BeHe₆¹⁵⁺ as a centred hexagon, lowest π state: a two-sided bound from Temple's inequality, with the next level bounded by Sturmians

An electron moves around these fixed nuclei, with positions (x, y, z) in bohr:
  1: charge 4 at (0, 0, 0)
  2: charge 2 at (1, 0, 0)
  3: charge 2 at (0.5, 0.87, 0)
  4: charge 2 at (−0.5, 0.87, 0)
  5: charge 2 at (−1, 0, 0)
  6: charge 2 at (−0.5, −0.87, 0)
  7: charge 2 at (0.5, −0.87, 0)
E is the lowest level that is odd in z. In atomic units, without the constant repulsion between the nuclei, H = −∇²/2 + V, where V is the sum over the nuclei of −(charge)/(distance from the nucleus). The lowest such state is χ = z times a positive function, as it has no nodes beyond those that its symmetry forces. Since ∇²χ = 0, ∇²(χf) = χΔf, where Δf = ∇²f + 2∇χ·∇f/χ.
A variational calculation with many Gaussians gives E ≈ −11.823 (computed). It guides the search, but the proof does not rely on it. The task is to bound E from both sides, without a basis set. Proved bounds are rounded outwards at each step, and the window comes from the printed bounds.

Let E₁ be the next level among states that are odd in z and even in x and y, as the lowest one is. On these states (H − E)(H − E₁) ≥ 0, as no level lies between. For a trial state with mean ⟨H⟩ < E₁ and variance σ² = ⟨H²⟩ − ⟨H⟩², that gives
  ⟨H⟩ − σ²/(E₁ − ⟨H⟩) ≤ E ≤ ⟨H⟩ (Temple's inequality).
E₁ may be replaced by a proved lower bound that is still above ⟨H⟩, but not by a variational estimate, which is too high. So first bound E₁ from below.

Let T = (k² − ∇²)/2. By the Birman–Schwinger principle, H has as many levels below −k²/2 as −kT⁻¹V has eigenvalues above k. For one nucleus of charge Z, that operator's eigenvalues are Z/n, and its eigenfunctions are the Sturmians of shell n, which are hydrogen-like orbitals that all have the exponent k. Keep the shells n ≤ N on each nucleus, and raise its other eigenvalues to Z/(N + 1). In the inner product ⟨f|T|g⟩, that gives
  −kT⁻¹V ≤ C + F,
where the number C is the sum of Z/(N + 1) over the nuclei, and F is the sum of Z(1/n − 1/(N + 1)) times the projection on each shell that is kept. F has finite rank, so its eigenvalues are those of a small matrix of the Sturmians' overlaps. These are polynomials times exponentials, such as (1 + kR) exp(−kR) for two 1s Sturmians a distance R apart. If C plus F's second largest eigenvalue on these states is at most k, then E₁ ≥ −k²/2. Each step tries one more shell on each group of nuclei, up to N = 3, and keeps the best if it gains enough. Here are the smallest such k, rounded up, as shells are added, where N is listed for the groups of nuclei {1} and {2, 3, 4, 5, 6, 7}:
  N | size of the matrix | C | k | F's two largest eigenvalues | −k²/2, rounded down
  2, 2 | 3 | 5.333 | 5.7 | 0.681, 0.359 | −16.25
  3, 2 | 4 | 5.000 | 5.46 | 1.016, 0.458 | −14.91
  2, 3 | 8 | 4.333 | 4.84 | 0.934, 0.498 | −11.72 (kept)
  3, 3 | 9 | 4.000 | 4.65 | 1.279, 0.650 | −10.82 (kept)
At k = 4.65, the condition was verified in interval arithmetic, which proves E₁ ≥ −10.82.

Terms that are alike share a coefficient, and are written as sums:
  Σ is over all the nuclei
  Σ_A is over nucleus 1
  Σ_B is over nuclei 2, 3, 4, 5, 6 and 7
  Σ_K is over the pairs (1, 2), (1, 3), (1, 4), (1, 5), (1, 6) and (1, 7), 1.0 apart
  Σ_L is over the pairs (2, 3), (2, 7), (3, 4), (4, 5), (5, 6) and (6, 7), 1.0 apart
  Σ_T is over the triples (1, 2, 3), (1, 2, 7), (1, 3, 4), (1, 4, 5), (1, 5, 6) and (1, 6, 7)
Inside a sum, a, b and d are the electron's distances from the first, second and third nucleus. So |∇a| = 1 and Δa = 4/a, and c = ∇a·∇b is the cosine of the angle between the directions to the two nuclei. Also r² = x² + y² + z².

Now take ψ = χP, with P a combination of Slater-like functions, so that Hψ = χ(VP − ΔP/2). The variance is the mean square of Hψ/ψ − ⟨H⟩, the deviation of the local energy. The tables of regions show where that is large, but do not steer the search. Each round scans a fixed list of functions, with exponents and constants sized from the variational calculation, skipping any that are nearly combinations of those in use. Of the candidates that do not raise ⟨H⟩ too far, it keeps the one that gives the least σ². The others shown are sampled afterwards, favouring a low σ² or ⟨H⟩ but leaving out near-ties with the one kept. These rounds are only computed, and the last state is then treated rigorously.

Using the computed E, draw an exponent at random near 0.9√(−2E), and round it. Start with equal orbitals on all the nuclei, P = Σ(exp(−4.5a)).
Then ⟨H⟩ ≈ −9.07 and σ² ≈ 50. As ⟨H⟩ is above −10.82, this gives no lower bound yet.

Round 1. The variance comes from these regions:
  region | probability | share of σ² | mean deviation there
  within 0.3 of nucleus 1 | 2% | 2% | 5
  within 0.3 of nucleus 2, 3, 4, 5, 6 or 7 | 8% | 68% | 17
  in between | 85% | 28% | −1.5
  over 1 from every nucleus | 5% | 2% | −3.9
Some of the candidates have these Laplacians:
  f = exp(−4.5√(0.5 + r²)), Δf = (20.25r²/(0.5 + r²) + 4.5r²/((0.5 + r²)√(0.5 + r²)) − 22.5/√(0.5 + r²)) exp(−4.5√(0.5 + r²)).
  f = Σ_K((b − a) exp(−4.5b)), Δf = Σ_K((−4/a + 4/b − 27 + 18a/b − 20.25a + 20.25b + 9c) exp(−4.5b)).
  f = Σ_K(exp(−4.5a)/(0.5 + b)), Δf = Σ_K((−18/(a(0.5 + b)) + 20.25/(0.5 + b) − 4/(b(0.5 + b)²) + 9c/(0.5 + b)² + 2/(0.5 + b)³) exp(−4.5a)).
  f = Σ_K((a + b) exp(−2.25a − 2.25b)), Δf = Σ_K((4/a − 9(a + b)/a + 4/b − 9(a + b)/b − 9(1 + c) + 10.125(1 + c)(a + b)) exp(−2.25a − 2.25b)).
With the coefficients that minimize σ² for each of the 79 candidates, the results include:
  function | its coefficient | ⟨H⟩ | σ²
  exp(−4.5√(0.5 + r²)) | 140 | −11.746 | 1.40
  Σ_K((b − a) exp(−4.5b)) | 0.90 | −11.331 | 8.75
  Σ_K(exp(−4.5a)/(0.5 + b)) | 1.3 | −10.448 | 34.7
  Σ_K((a + b) exp(−2.25a − 2.25b)) | 110 | −11.700 | 0.724
  Σ_T((a + b + d) exp(−1.5a − 1.5b − 1.5d)) | 92 | −11.524 | 1.55
Keep Σ_K((a + b) exp(−2.25a − 2.25b)). Rounded, P = Σ(exp(−4.5a)) + 100 Σ_K((a + b) exp(−2.25a − 2.25b)).
Then ⟨H⟩ ≈ −11.70 and σ² ≈ 0.72. Temple's correction is about 0.72/0.88 ≈ 0.82.

Round 2. The variance comes from these regions:
  region | probability | share of σ² | mean deviation there
  within 0.3 of nucleus 1 | 1% | 32% | −3.8
  within 0.3 of nucleus 2, 3, 4, 5, 6 or 7 | 1% | 1% | 0.6
  in between | 83% | 60% | within ±0.05
  over 1 from every nucleus | 15% | 7% | 0.5
Some of the candidates have these Laplacians:
  f = Σ_K(exp(−3.6a − 0.9b)), Δf = Σ_K((−14.4/a − 3.6/b + 0.81(17 + 8c)) exp(−3.6a − 0.9b)).
  f = Σ_L((a² − b²) exp(−15a) + (b² − a²) exp(−15b)), Δf = Σ_L((−120a + 60b²/a + 225a² − 225b² + 60bc) exp(−15a) + (60a²/b − 120b − 225a² + 60ac + 225b²) exp(−15b)).
  f = Σ_B(exp(−15a)), Δf = Σ_B((225 − 60/a) exp(−15a)).
  f = Σ_K(exp(−7.5a − 7.5b)), Δf = Σ_K((−30/a − 30/b + 112.5(1 + c)) exp(−7.5a − 7.5b)).
  f = Σ_L(b exp(−4.5a) + a exp(−4.5b)), Δf = Σ_L((4/b − 18b/a + 20.25b − 9c) exp(−4.5a) + (4/a − 18a/b + 20.25a − 9c) exp(−4.5b)).
With the coefficients that minimize σ² for each of the 78 candidates, the results include:
  function | its coefficient | ⟨H⟩ | σ²
  Σ_K(exp(−3.6a − 0.9b)) | −24 | −11.792 | 0.203
  Σ_L((a² − b²) exp(−15a) + (b² − a²) exp(−15b)) | no gain (meaning under about 1%)
  Σ_B(exp(−15a)) | no gain
  Σ_T((a + b + d) exp(−1.5a − 1.5b − 1.5d)) | −44 | −11.805 | 0.236
  Σ_K(exp(−7.5a − 7.5b)) | −3100 | −11.717 | 0.598
  Σ_L(b exp(−4.5a) + a exp(−4.5b)) | −0.51 | −11.788 | 0.279
Keep Σ_K(exp(−3.6a − 0.9b)). Rounded, P = Σ(exp(−4.5a)) − 100 Σ_K((a + b) exp(−2.25a − 2.25b)) − 24 Σ_K(exp(−3.6a − 0.9b)).
Then ⟨H⟩ ≈ −11.79 and σ² ≈ 0.20. Temple's correction is about 0.20/0.97 ≈ 0.21.

Round 3. The variance comes from these regions:
  region | probability | share of σ² | mean deviation there
  within 0.3 of nucleus 1 | 2% | 13% | 0.6
  within 0.3 of nucleus 2, 3, 4, 5, 6 or 7 | 1% | 5% | −0.8
  in between | 84% | 68% | −0.07
  over 1 from every nucleus | 13% | 14% | 0.39
Some of the candidates have these Laplacians:
  f = Σ_K(exp(−4.5b)/(2 + a)), Δf = Σ_K((−18/(b(2 + a)) + 20.25/(2 + a) − 4/(a(2 + a)²) + 9c/(2 + a)² + 2/(2 + a)³) exp(−4.5b)).
  f = Σ_B(a exp(−6a)), Δf = Σ_B((4/a − 36 + 36a) exp(−6a)).
  f = Σ_L(ab exp(−2.25a − 2.25b)), Δf = Σ_L((4a/b + 4b/a − 4.5a(3 + c) − 4.5b(3 + c) + 2c + 10.125ab(1 + c)) exp(−2.25a − 2.25b)).
  f = Σ_K(exp(−4.5a − 2.25b)), Δf = Σ_K((−18/a − 9/b + 5.0625(5 + 4c)) exp(−4.5a − 2.25b)).
  f = Σ_B(exp(−4.5a)), Δf = Σ_B((20.25 − 18/a) exp(−4.5a)).
  f = Σ_L((a + b)² exp(−2.25a − 2.25b)), Δf = Σ_L((8(a + b)/a − 9(a + b)²/a + 8(a + b)/b − 9(a + b)²/b + 4(1 + c) − 18(1 + c)(a + b) + 10.125(1 + c)(a + b)²) exp(−2.25a − 2.25b)).
With the coefficients that minimize σ² for each of the 77 candidates, the results include:
  function | its coefficient | ⟨H⟩ | σ²
  Σ_K(exp(−4.5b)/(2 + a)) | −3.0 | −11.8143 | 0.0771
  Σ_B(a exp(−6a)) | 330 | −11.7933 | 0.193
  Σ_L(ab exp(−2.25a − 2.25b)) | 13 | −11.8187 | 0.0598
  Σ_K(exp(−4.5a − 2.25b)) | −550 | −11.7998 | 0.178
  Σ_B(exp(−4.5a)) | −1.0 | −11.8151 | 0.0705
  Σ_L((a + b)² exp(−2.25a − 2.25b)) | 13 | −11.8184 | 0.0641
Keep Σ_L(ab exp(−2.25a − 2.25b)). Rounded, P = Σ(exp(−4.5a)) − 30 Σ_K((a + b) exp(−2.25a − 2.25b)) − 5 Σ_K(exp(−3.6a − 0.9b)) + 13 Σ_L(ab exp(−2.25a − 2.25b)).
Then ⟨H⟩ ≈ −11.818 and σ² ≈ 0.061. Temple's correction is about 0.061/1.0 ≈ 0.061.

Round 4. The variance comes from these regions:
  region | probability | share of σ² | mean deviation there
  within 0.3 of nucleus 1 | 2% | 6% | 0.10
  within 0.3 of nucleus 2, 3, 4, 5, 6 or 7 | 1% | 6% | −0.2
  in between | 86% | 70% | −0.01
  over 1 from every nucleus | 11% | 18% | 0.07
Some of the candidates have these Laplacians:
  f = Σ_K(exp(−4.5a)/(2 + b)), Δf = Σ_K((−18/(a(2 + b)) + 20.25/(2 + b) − 4/(b(2 + b)²) + 9c/(2 + b)² + 2/(2 + b)³) exp(−4.5a)).
  f = Σ_K(exp(−4.5b)/(0.5 + a)), Δf = Σ_K((−18/(b(0.5 + a)) + 20.25/(0.5 + a) − 4/(a(0.5 + a)²) + 9c/(0.5 + a)² + 2/(0.5 + a)³) exp(−4.5b)).
  f = Σ_A(a³ exp(−4.5a)), Δf = Σ_A((18a − 45a² + 20.25a³) exp(−4.5a)).
  f = z² exp(−6√(0.5 + r²)), Δf = (6 + 36r²z²/(0.5 + r²) + 6r²z²/((0.5 + r²)√(0.5 + r²)) − 54z²/√(0.5 + r²)) exp(−6√(0.5 + r²)).
With the coefficients that minimize σ² for each of the 76 candidates, the results include:
  function | its coefficient | ⟨H⟩ | σ²
  Σ_K(exp(−4.5a)/(2 + b)) | 25 | −11.8223 | 0.0205
  Σ_B(exp(−4.5a)) | −0.98 | −11.8222 | 0.0210
  Σ_K(exp(−4.5b)/(0.5 + a)) | −1.2 | −11.8196 | 0.0454
  Σ_A(a³ exp(−4.5a)) | 11 | −11.8195 | 0.0517
  z² exp(−6√(0.5 + r²)) | 54 | −11.8187 | 0.0583
Keep Σ_K(exp(−4.5a)/(2 + b)). Rounded, P = Σ(exp(−4.5a)) − 57 Σ_K((a + b) exp(−2.25a − 2.25b)) − 34 Σ_K(exp(−3.6a − 0.9b)) + 20 Σ_L(ab exp(−2.25a − 2.25b)) + 25 Σ_K(exp(−4.5a)/(2 + b)).
Then ⟨H⟩ ≈ −11.822 and σ² ≈ 0.021. Temple's correction is about 0.021/1.0 ≈ 0.021.

Round 5. The variance comes from these regions:
  region | probability | share of σ² | mean deviation there
  within 0.3 of nucleus 1 | 3% | 18% | 0.03
  within 0.3 of nucleus 2, 3, 4, 5, 6 or 7 | 1% | 8% | −0.1
  in between | 86% | 60% | within ±0.005
  over 1 from every nucleus | 10% | 14% | 0.03
Some of the candidates have these Laplacians:
  f = Σ_K(a exp(−4.5b)), Δf = Σ_K((4/a − 18a/b + 20.25a − 9c) exp(−4.5b)).
  f = Σ_K((a + b)² exp(−2.25a − 2.25b)), Δf = Σ_K((8(a + b)/a − 9(a + b)²/a + 8(a + b)/b − 9(a + b)²/b + 4(1 + c) − 18(1 + c)(a + b) + 10.125(1 + c)(a + b)²) exp(−2.25a − 2.25b)).
  f = Σ_A(a exp(−6a)), Δf = Σ_A((4/a − 36 + 36a) exp(−6a)).
  f = Σ_L(b² exp(−4.5a) + a² exp(−4.5b)), Δf = Σ_L((10 − 18b²/a + 20.25b² − 18bc) exp(−4.5a) + (10 − 18a²/b + 20.25a² − 18ac) exp(−4.5b)).
  f = Σ_A(exp(−6a)), Δf = Σ_A((36 − 24/a) exp(−6a)).
  f = Σ_B(a² exp(−6a)), Δf = Σ_B((10 − 48a + 36a²) exp(−6a)).
With the coefficients that minimize σ² for each of the 71 candidates, the results include:
  function | its coefficient | ⟨H⟩ | σ²
  Σ_K(a exp(−4.5b)) | −1.3 | −11.82242 | 0.0169
  Σ_K((a + b)² exp(−2.25a − 2.25b)) | 1.1 | −11.82236 | 0.0199
  Σ_A(a exp(−6a)) | 140 | −11.82293 | 0.0100
  Σ_L(b² exp(−4.5a) + a² exp(−4.5b)) | −1.2 | −11.82231 | 0.0195
  Σ_A(exp(−6a)) | −100 | −11.82284 | 0.0104
  Σ_B(a² exp(−6a)) | 6.2 | −11.82230 | 0.0194
Keep Σ_A(a exp(−6a)). Rounded, P = Σ(exp(−4.5a)) − 130 Σ_K((a + b) exp(−2.25a − 2.25b)) − 146 Σ_K(exp(−3.6a − 0.9b)) + 40 Σ_L(ab exp(−2.25a − 2.25b)) + 126 Σ_K(exp(−4.5a)/(2 + b)) + 140 Σ_A(a exp(−6a)).
Then ⟨H⟩ ≈ −11.823 and σ² ≈ 0.010. Temple's correction is about 0.010/1.0 ≈ 0.010.

Round 6. The variance comes from these regions:
  region | probability | share of σ² | mean deviation there
  within 0.3 of nucleus 1 | 3% | 8% | −0.10
  within 0.3 of nucleus 2, 3, 4, 5, 6 or 7 | 1% | 11% | −0.11
  in between | 86% | 67% | within ±0.005
  over 1 from every nucleus | 10% | 14% | 0.02
Some of the candidates have these Laplacians:
  f = Σ_L(exp(−4.5a − 2.25b) + exp(−2.25a − 4.5b)), Δf = Σ_L((−18/a − 9/b + 5.0625(5 + 4c)) exp(−4.5a − 2.25b) + (−9/a − 18/b + 5.0625(5 + 4c)) exp(−2.25a − 4.5b)).
With the coefficients that minimize σ² for each of the 66 candidates, the results include:
  function | its coefficient | ⟨H⟩ | σ²
  Σ_K(exp(−4.5b)/(0.5 + a)) | −1.4 | −11.82291 | 0.00777
  Σ_L(exp(−4.5a − 2.25b) + exp(−2.25a − 4.5b)) | −3.7 | −11.82301 | 0.00715
  Σ_T(abd exp(−1.5a − 1.5b − 1.5d)) | no gain
  Σ_K((a + b)² exp(−2.25a − 2.25b)) | no gain
Keep Σ_L(exp(−4.5a − 2.25b) + exp(−2.25a − 4.5b)). Rounded, P = Σ(exp(−4.5a)) − 32 Σ_K((a + b) exp(−2.25a − 2.25b)) − 38 Σ_K(exp(−3.6a − 0.9b)) + 9 Σ_L(ab exp(−2.25a − 2.25b)) + 32.4 Σ_K(exp(−4.5a)/(2 + b)) + 36 Σ_A(a exp(−6a)) − 4 Σ_L(exp(−4.5a − 2.25b) + exp(−2.25a − 4.5b)).
Then ⟨H⟩ ≈ −11.8230 and σ² ≈ 0.0074. Temple's correction is about 0.0074/1.0 ≈ 0.0074.

Round 7. The variance comes from these regions:
  region | probability | share of σ² | mean deviation there
  within 0.3 of nucleus 1 | 3% | 9% | −0.03
  within 0.3 of nucleus 2, 3, 4, 5, 6 or 7 | 1% | 4% | 0.06
  in between | 86% | 71% | within ±0.005
  over 1 from every nucleus | 10% | 16% | 0.01
Some of the candidates have these Laplacians:
  f = Σ_L((a − b)² exp(−2.25a − 2.25b)), Δf = Σ_L((8(a − b)/a − 9(a − b)²/a − 8(a − b)/b − 9(a − b)²/b + 4(1 − c) + 10.125(1 + c)(a − b)²) exp(−2.25a − 2.25b)).
  f = z² exp(−4.5√(0.5 + r²))/(0.5 + r²), Δf = (6/(0.5 + r²) − 40.5z²/((0.5 + r²)√(0.5 + r²)) − 18z²/(0.5 + r²)² + 20.25r²z²/(0.5 + r²)² + 22.5r²z²/((0.5 + r²)²√(0.5 + r²)) + 8r²z²/(0.5 + r²)³) exp(−4.5√(0.5 + r²)).
With the coefficients that minimize σ² for each of the 60 candidates, the results include:
  function | its coefficient | ⟨H⟩ | σ²
  Σ_L((a − b)² exp(−2.25a − 2.25b)) | −1.4 | −11.82301 | 0.00701
  Σ_T(abd exp(−1.5a − 1.5b − 1.5d)) | no gain
  z² exp(−4.5√(0.5 + r²))/(0.5 + r²) | −24 | −11.82316 | 0.00505
  Σ_K(exp(−4.5a − 2.25b)) | 7.7 | −11.82318 | 0.00576
Keep z² exp(−4.5√(0.5 + r²))/(0.5 + r²). Rounded, P = Σ(exp(−4.5a)) − 30 Σ_K((a + b) exp(−2.25a − 2.25b)) − 39 Σ_K(exp(−3.6a − 0.9b)) + 7.3 Σ_L(ab exp(−2.25a − 2.25b)) + 33.4 Σ_K(exp(−4.5a)/(2 + b)) + 37 Σ_A(a exp(−6a)) − 4.5 Σ_L(exp(−4.5a − 2.25b) + exp(−2.25a − 4.5b)) − 20z² exp(−4.5√(0.5 + r²))/(0.5 + r²).
Then ⟨H⟩ ≈ −11.8232 and σ² ≈ 0.0051. Temple's correction is about 0.0051/1.0 ≈ 0.0051.
One more round still finds a gain, but only seven rounds were planned, so stop here.

For the last state kept, integration with interval arithmetic on boxes, with separate bounds at the nuclei and far away, gives −11.82360 ≤ ⟨H⟩ ≤ −11.82273 and σ² ≤ 0.00521. Temple's correction is at most 0.00521/1.00 ≤ 0.00521, which proves −11.82881 ≤ E ≤ −11.82273, a window of 0.0061.